Can H₇⁶⁺ as a piece of the body-centred cubic lattice hold together at any size?

Nuclei 1–7, each of charge 1, are fixed at (0,1,1), (1,0,0), (1,0,2), (2,1,1), (3,0,2), (3,2,2) and (4,1,1), in units of a/√3. An electron in ℝ³, at distances r₁, …, r₇ from them, has H = −½Δ − 1/r₁ − … − 1/r₇ in atomic units. Does its ground energy E(a), plus the nuclear repulsion, ever fall below hydrogen's −0.5? If the charges are multiplied by t, below which t* does some size fall under the scaled atom's −0.5t²?

Bounds are rounded outwards (lower ones down, upper ones up), with coefficients of −1/a² rounded up and sizes after "up to" rounded down. The gap comes from the printed bounds.

The point group C₂ makes the sites within {1,7}, {2,6} and {3,5} equivalent. The repulsion is u/a with u = 8/1 + 5/1.15 + 2/1.63 + 4/1.91 + 1/2 + 1/2.31, which with exact distances is between 16.5 and 16.6. So H₇⁶⁺ can be bound only where B = a(−0.5 − E) exceeds u.

Large a. For any vector field F, ‖∇ψ + Fψ‖² ≥ 0 shows that E is above the least value of W = potential + ½div F − ½F². Take F radial, of size Z(1 − r²/(0.5a)²), within 0.5a of each nucleus Z, and zero elsewhere. There the other charges Z′, at distances xa, attract by at most Φ/a + Gr/a², with Φ = Σ Z′/x and G = Σ Z′/(x(x − 0.5)). So W ≥ −Z²/2 − Φ/a − Gr/a² + (Z²r²/2 − 2Zr)/(0.5a)². Minimizing over r leaves −Z²/2 − Φ/a − (2 + 0.25G/Z)²/(0.5a²). Outside, W is harmonic, and it jumps up on leaving a sphere, so it is no lower. With exact distances and Φ and G rounded up, E is above the least of these:
site 1: Φ = 2/1 + 1/1.15 + 2/1.91 + 1/2.31 ≈ 4.35 and G = 2/(1×0.5) + 1/(1.15×0.655) + 2/(1.91×1.41) + 1/(2.31×1.81) ≈ 6.31, giving −0.5 − 4.35/a − 25.6/a²;
site 2: Φ = 2/1 + 1/1.15 + 1/1.63 + 1/1.91 + 1/2 ≈ 4.51 and G = 2/(1×0.5) + 1/(1.15×0.655) + 1/(1.63×1.13) + 1/(1.91×1.41) + 1/(2×1.5) ≈ 6.57, giving −0.5 − 4.51/a − 26.6/a²;
site 3: Φ = 2/1 + 2/1.15 + 1/1.63 + 1/1.91 ≈ 4.87 and G = 2/(1×0.5) + 2/(1.15×0.655) + 1/(1.63×1.13) + 1/(1.91×1.41) ≈ 7.56, giving −0.5 − 4.87/a − 30.3/a²;
site 4: Φ = 4/1 + 2/1.15 ≈ 5.74 and G = 4/(1×0.5) + 2/(1.15×0.655) ≈ 10.65, giving −0.5 − 5.74/a − 43.5/a².

Small a. E rises with a (Lieb–Simon) from the united atom's −24.5, so B ≤ u up to a = 16.5/24 ≥ 0.68. Birman–Schwinger floors carry that on. They keep 2 shells of Sturmians a site, and overstate the attraction by giving all later shells the next one's strength, 1/3:
E(0.68) ≥ −8.02 covers a ≤ 16.5/7.52, so up to 2.1.
E(2.1) ≥ −4.61 covers a ≤ 16.5/4.11, so up to 4.
E(4) ≥ −4.51 covers a ≤ 16.5/4.01, so up to 4.1.
From 4.1 on, the large-a formula gives B ≤ 16.4 ≤ 16.5. So no size of this H₇⁶⁺ is bound. With 1 shell the steps only get to 2.1. It takes 3 steps with 2 shells (60 ms) and 2 steps with 3 shells (50 ms).

Charges times t, at size a/t, have t² times the energy and t³ times the repulsion, so t* = sup B/u. (Below it the cluster beats one atom and bare nuclei, though it may still break up in other ways.) The floors below use 9 shells, or where starred Neumann bracketing with a sphere around each nucleus. Between rows E rises, and a²E lies above its chord, being a minimum of functions linear in a. That gives a ceiling on B throughout the stretch from the row before. The last column, from Gaussians, is uncertified.
a | E ≥ | B ≤ | B ≤, throughout | B ≈
0.5 | −9.552 | 4.53 | 4.78 | 4.52
1 | −5.919 | 5.42 | 5.42 | 5.42
1.5 | −4.340 | 5.76 | 5.76 | 5.75
2 | −3.452 | 5.91 | 5.91 | 5.89
2.5 | −2.883 | 5.96 | 5.96 | 5.94
3 | −2.488 | 5.97 | 5.98 | 5.94
4 | −1.985 | 5.94 | 5.99 | 5.87
5 | −1.694 | 5.97 | 5.99 | 5.81
6 | −1.518 | 6.11 | 6.11 | 5.77
8 | −1.346 | 6.77 | 6.77 | 5.75
10 | −1.292 | 7.92 | 7.92 | 5.74
12 | −1.233* | 8.80 | 8.80 | 5.74
15 | −1.044* | 8.16 | 8.80 | 5.73
Beyond 15, the large-a formula gives B ≤ 8.64. At a = 2.5 a Sturmian trial function has E ≤ −2.865, so B reaches 5.91. The ceiling 8.8 comes from 12 ≤ a ≤ 15, where B is really about 5.73, so most of the slack there is in the floors. So 5.91/16.6 ≤ t* ≤ 8.8/16.5, or t* is in [0.356, 0.534], a gap of 50% of the lower end.